Bounds on the magnetization curve of the spin-3/2 Heisenberg antiferromagnet on the pendant-spin tungsten carbide net, J = (1, 1/2)

Spins 3/2 sit on the infinite tungsten carbide net with one extra site hanging from every site. Its 3D cell has four sites (A1, A2, B1, B2), and A2(−1,0,0) is A2 shifted by (−1,0,0) cells. Each cell's eight bonds form two symmetry classes:
class 1, J₁ = 1: A1–A2, A1–A2(−1,0,0), A1–A2(0,1,0), A1–A2(0,0,1), A1–A2(−1,0,1), A1–A2(0,1,1) (making a connected net)
class 2, J₂ = 1/2: A1–B1, A2–B2 (to the pendant sites, making dimers)
H = Σ J Sᵢ·Sⱼ − h Σ Sᶻᵢ counts each bond once, with ħ = 1. Bound the ground-state energy per site e at every h ≥ 0, and the field h* at which all spins become polarized.

Decimal bounds and ranges are rounded outwards (lower ends down, upper ends up). Gaps and the trial energy's size come from the rounded bounds.

Let c₁, c₂ be the mean of ⟨S·S⟩ over each class, and m that of ⟨Sᶻ⟩, which by site letter is m = (1/2)m(A) + (1/2)m(B). Then e = (3/2)c₁ + (1/4)c₂ − hm. A piece with total spin T has Tᶻ ≤ T, so any rising line under its levels, plotted against T, is an operator inequality in Tᶻ. Averaged over the piece's symmetry copies, it holds for these means in any state. S₁, S₂, … are a piece's spins as listed, and a sum of spins shares its letter with its quantum number.

The bond A1–A2 has levels −15/4, −11/4, −3/4, 9/4 at T = 0, 1, 2, 3, so c₁ ≥ max[−15/4, 2m(A) − 15/4, 4m(A) − 19/4, 6m(A) − 27/4].
The bond A1–B1 likewise gives c₂ ≥ max[−15/4, m(A) + m(B) − 15/4, 2m(A) + 2m(B) − 19/4, 3m(A) + 3m(B) − 27/4].
(a) On the complete bipartite graph of 2 + 3 sites {A1, A1(0,0,1), A2(0,0,1), A2(−1,0,1), A2(0,1,1)}, K = S₁+S₂, L = S₃+S₄+S₅ and T = K+L give K·L = (1/2)T(T+1) − (1/2)L(L+1) − (1/2)K(K+1). Its lowest level for each T is −27/2, −33/2, −14, −21/2, −6, −1/2, 6, 27/2 at T = 1/2, 3/2, 5/2, 7/2, 9/2, 11/2, 13/2, 15/2, and Tᶻ averages to 5m(A). So
  6c₁ ≥ max[−33/2, (25/2)m(A) − 81/4, (35/2)m(A) − 91/4, (45/2)m(A) − 105/4, (55/2)m(A) − 123/4, (65/2)m(A) − 145/4, (75/2)m(A) − 171/4].
(b) On the seven-arm star {A1, A2, B1, A2(−1,0,0), A2(0,1,0), A2(0,0,1), A2(−1,0,1), A2(0,1,1)}, K = S₂+…+S₈ and T = S₁+K give S₁·K = (1/2)T(T+1) − (1/2)K(K+1) − 15/8. Its lowest level for each T is −15/4, −21/4, −27/4, −33/4, −39/4, −45/4, −51/4, −57/4, −63/4, −69/4, −29/4, 15/4, 63/4 at T = 0, 1, 2, 3, 4, 5, 6, 7, 8, 9, 10, 11, 12, and Tᶻ averages to 7m(A) + m(B). So
  6c₁ + c₂ ≥ max[−69/4, 70m(A) + 10m(B) − 429/4, 77m(A) + 11m(B) − 469/4, 84m(A) + 12m(B) − 513/4].
(c) On the six-arm star {A1, A2, A2(−1,0,0), A2(0,1,0), A2(0,0,1), A2(−1,0,1), A2(0,1,1)}, K = S₂+…+S₇ and T = S₁+K give S₁·K = (1/2)T(T+1) − (1/2)K(K+1) − 15/8. Its lowest level for each T is −9/2, −6, −15/2, −9, −21/2, −12, −27/2, −15, −13/2, 3, 27/2 at T = 1/2, 3/2, 5/2, 7/2, 9/2, 11/2, 13/2, 15/2, 17/2, 19/2, 21/2, and Tᶻ averages to 7m(A). So
  6c₁ ≥ max[−15, (119/2)m(A) − 315/4, (133/2)m(A) − 349/4, (147/2)m(A) − 387/4].

Minimizing e under these, with c₁ ≤ 9/4, c₂ ≤ 9/4, |m(A)| ≤ 3/2 and |m(B)| ≤ 3/2, gives a broken line:
h | optimal c₁, c₂ | optimal m(A), m(B) | e ≥
0 to 1 | −5/2, −9/4 | 21/50, 83/100 | −69/16 − (5/8)h
1 to 29/4 | −5/2, −91/100 | 21/50, 3/2 | −1591/400 − (24/25)h
29/4 to 41/4 | −7/3, −3/4 | 1/2, 3/2 | −59/16 − h
41/4 to 51/4 | −7/4, −3/20 | 7/10, 3/2 | −213/80 − (11/10)h
51/4 to 61/4 | −1, 9/20 | 9/10, 3/2 | −111/80 − (6/5)h
61/4 to 71/4 | −1/12, 21/20 | 11/10, 3/2 | 11/80 − (13/10)h
71/4 to 39/2 | 15/28, 39/28 | 17/14, 3/2 | 129/112 − (19/14)h
above 39/2 | 9/4, 9/4 | 3/2, 3/2 | 63/16 − (3/2)h
As e is concave in h, and its slope is at least −3/2, only the corners need proof, each by a positive combination of the inequalities. For example:
  h = 0: e = (1/4)(6c₁ + c₂) ≥ −69/16
  h = 51/4: e = (45/8)(−m(B)) + (1/4)(c₂ − 3m(A) − 3m(B)) + (3/8)(4c₁ − 15m(A)) ≥ −135/16 − 27/16 − 105/16 = −267/16
  h = 39/2: e = 9(−m(B)) + (3/2)(c₁ − 6m(A)) + (1/4)(c₂ − 3m(A) − 3m(B)) ≥ −27/2 − 81/8 − 27/16 = −405/16

Trial states give upper bounds. In the cone state the spins have azimuth 0° at A1, 180° at A2, 180° at B1, 0° at B2 in every cell, and one polar angle θ. So e ≤ −(63/16) sin²θ + (63/16) cos²θ − (3/2)h cos θ, which is least at cos θ = (2/21)h, up to 1.
State 1 has A1 and B2 down and the rest up: c₁ = −9/4, c₂ = −9/4 and m = 0, so e ≤ −63/16.
State 2 has A1 down and the rest up: c₁ = −9/4, c₂ = 0 and m = 3/4, so e ≤ −27/8 − (3/4)h.
State 3 has all spins up: c₁ = 9/4, c₂ = 9/4 and m = 3/2, so e ≤ 63/16 − (3/2)h.

The pieces are added one at a time below. Gaps are relative to 3.937, the size of the trial energy at h = 0. The last column is what the inequalities allow once e is at most the trial energy, before that is rounded.
h | e ≥ from bonds | with (a) | with (b) | with (c) | e ≤ | gap | m over its saturated value
0 | −6.563 | −5.063 | −4.313 | −4.313 | −3.937 (state 1) | 9.6% | ≤ 0.65
5 | −9.813 | −8.913 | −8.882 | −8.778 | −7.125 (state 2) | 42% | 0.37 to 0.82
10 | −14.313 | −13.688 | −13.688 | −13.688 | −11.080 (cone) | 66% | 0.45 to 1.00
15 | −19.688 | −19.388 | −19.388 | −19.388 | −18.562 (state 3) | 21% | 0.65 to 1.00

Above h = 39/2 the lower bound equals the polarized state's energy, so h* ≤ 39/2. The cone is lower than that state up to h = 21/2. Small tilts εu, with u = −1, 1, 0, 0 on A1, A2, B1, B2, do better. As Σ(uᵢ − uⱼ)² is 24 and 2 by class, they change a cell's energy by ε²/2 times hΣSᵢuᵢ² − ΣJSᵢSⱼ(uᵢ − uⱼ)² = 3h − 225/4, which is negative for h < 75/4. So 18.750 ≤ h* ≤ 19.500.